The 3dσ level of NeN¹⁶⁺ at R = 0.3 bohr

An electron in ℝ³ has H = −½Δ − 10/r_A − 7/r_B in atomic units, with A and B fixed 0.3 apart. In ξ = (r_A+r_B)/0.3 and η = (r_B−r_A)/0.3, 3dσ has axial angular momentum m = 0, no node in ξ and 2 nodes in η. We enclose the 3dσ eigenvalue E.

Bounds are rounded outwards (lower ones down, upper ones up). Gaps and percentages come from the printed numbers, unless stated otherwise.

At R = 0 the level is the 3d state of charge 17, at −289/18. 1sσ, 2pσ and 3dσ never cross, so at large R they end at −50 (n = 1 on A), −49/2 (n = 1 on B) and −25/2 (n = 2 on A), 3dσ with parabolic numbers n₁ = 0, n₂ = 1. The united-atom series −289/18 − (1156/81)R² estimates −17.34, without proof.

With E = −(200/9)p², 2r_Ar_B(H−E) splits into
X = −∂(ξ²−1)∂ + p²(ξ²−1) − 5.1ξ on ξ > 1 and Y = −∂(1−η²)∂ + p²(1−η²) − 0.9η on |η| < 1.
Let α be X's lowest eigenvalue, and β Y's third. Both grow with p, and they cancel at the p of 3dσ. So any p and λ with α ≥ λ ≥ −β prove E ≥ −(200/9)p², and the reverse inequalities prove the reverse.

For a lower bound take p = 0.895 and λ = −6.4, and put ν = 5.1/2p = 510/179 and x = 1.79(ξ−1). Expand in Laguerre functions, f = e^(−x/2) Σ cₖLₖ(x). X is the diagonal 3.58(k+1/2) − ν(ν−1) − 5.1, plus D†D with D = x d/dx + x/2 − 331/179. D†D is a sum of squares that link neighbouring k. Dropping the squares that reach k ≥ 3 can only lower X + 6.4. It leaves a diagonal tail ≥ 8.56 and this form, exact in the proof and rounded here:
−2.179c₀² + 1.401c₁² + 4.981c₂² + (1.849c₀ + c₁)² + (0.8492c₁ + 2c₂)².
Gaussian elimination, here and below on the exact form, gives the pivots 1.24 (c₀), 0.367 (c₁), 1.12 (c₂). Each negative one counts an eigenvalue under λ, and with no negative pivot, α ≥ −6.4.

On series Σ (2l+1)uₗPₗ(η) of Legendre polynomials, Y − 6.4 has the form Σ [(2l+1)(l²+l−7.3)uₗ² + 0.9(l+1)(uₗ−uₗ₊₁)² + 0.801025(l+1)(l+2)(uₗ−uₗ₊₂)²/(2l+3)]. Dropping the squares that reach l ≥ 6 leaves a tail ≥ 34.7 and this symmetric 6×6 band matrix:
l | diagonal | to l+1 | to l+2 | pivot
0 | −5.866 | −0.9 | −0.5340 | −5.87
1 | −12.24 | −1.8 | −0.9612 | −12.1
2 | −0.09280 | −2.7 | −1.373 | 0.200
3 | 41.94 | −3.6 | −1.780 | 9.12
4 | 123.8 | −4.5 | – | 64.9
5 | 256.0 | – | – | 254
With 2 negative pivots, β ≥ 6.4 and E ≥ −(200/9)(0.895)² ≥ −17.81.

For an upper bound keep every square, but set the coefficients with k ≥ 3 or l ≥ 6 to zero, which can only raise α and β. At p = 0.89, λ = −6.42 and ν = 255/89, X + 6.42 gives
−2.244c₀² + 1.316c₁² + 4.876c₂² + (1.865c₀ + c₁)² + (0.8652c₁ + 2c₂)² + (−0.1348c₂)²,
which is about −1.0 at (c₀, c₁, c₂) = (6, −4, 1), so α < −6.42. Y − 6.42 gives Σ [(2l+1)(l²+l−7.32)uₗ² + 0.9(l+1)(uₗ−uₗ₊₁)² + 0.7921(l+1)(l+2)(uₗ−uₗ₊₂)²/(2l+3)]:
l | diagonal | to l+1 | to l+2 | pivot
0 | −5.892 | −0.9 | −0.5281 | −5.89
1 | −12.31 | −1.8 | −0.9505 | −12.2
2 | −0.2140 | −2.7 | −1.358 | 0.0761
3 | 41.77 | −3.6 | −1.760 | −44.6
4 | 125.7 | −4.5 | – | 156
5 | 263.7 | – | – | 264
With 3 negative pivots, β < 6.42 and E < −17.60.

Keeping N Laguerre and L Legendre terms, and tuning p, gives these bounds on E. The spreads are the distances between the two bounds on α, and on β, at the true p.
N | L | α spread | β spread | lower | upper | gap/(−E) | time
0 | 0 | – | – | −32.0 | none | – | 9 ms
2 | 4 | 0.2 | 0.3 | −19.0 | −17.4 | 9.0% | 10 ms
3 | 6 | 0.0002 | 7×10⁻⁵ | −17.74474 | −17.74380 | 0.0053% | 10 ms
4 | 8 | 8×10⁻⁶ | 3×10⁻⁹ | −17.744171 | −17.744144 | 0.00015% | 8 ms
5 | 8 | 7×10⁻⁷ | 3×10⁻⁹ | −17.7441589 | −17.7441567 | 1.2×10⁻⁵% | 9 ms
6 | 8 | 8×10⁻⁸ | 3×10⁻⁹ | −17.74415800 | −17.74415773 | 1.5×10⁻⁶% | 9 ms
The first row, with no squares, solves 2p + 2.55/p − 6.5025/p² = 0. With long cuts but one whole group of squares omitted, the bound is −24.2 without D†D (36% too low), −21.1 without 0.9(1−η) (19% too low) and −19.2 without p²(1−η²) (8.2% too low). The estimate −17.34 was 2.3% too high.

Uncertified, the eigenfunctions of X and Y for 3dσ have ⟨ξ⟩ = 2.565, ⟨ξ²⟩ = 7.849, ⟨η⟩ = −0.037 and ⟨η²⟩ = 0.511. So ⟨1/r_A⟩ = (20/3)(2.565 − 0.037)/(7.849 − 0.511) = 2.30, ⟨1/r_B⟩ = (20/3)(2.565 + 0.037)/(7.849 − 0.511) = 2.36. Their unrounded values give ⟨−½Δ⟩ = 21.8 and, by the virial theorem, dE/dR = −13.

Going through the united atom's n = 3 shell, cuts that reach a gap of 0.01% before rounding give:
level | ξ, η nodes | p | N | L | E
3sσ | 2, 0 | 0.75 | 6 | 4 | [−12.394, −12.392]
3pσ | 1, 1 | 0.90 | 4 | 5 | [−18.153, −18.151]
3pπ | 1, 0 | 0.79 | 4 | 4 | [−14.038, −14.036]
3dσ | 0, 2 | 0.89 | 3 | 6 | [−17.745, −17.743]
3dπ | 0, 1 | 0.86 | 3 | 5 | [−16.482, −16.480]
3dδ | 0, 0 | 0.82 | 3 | 4 | [−15.061, −15.060]
This proves 3pσ < 3dσ < 3dπ < 3dδ < 3pπ < 3sσ.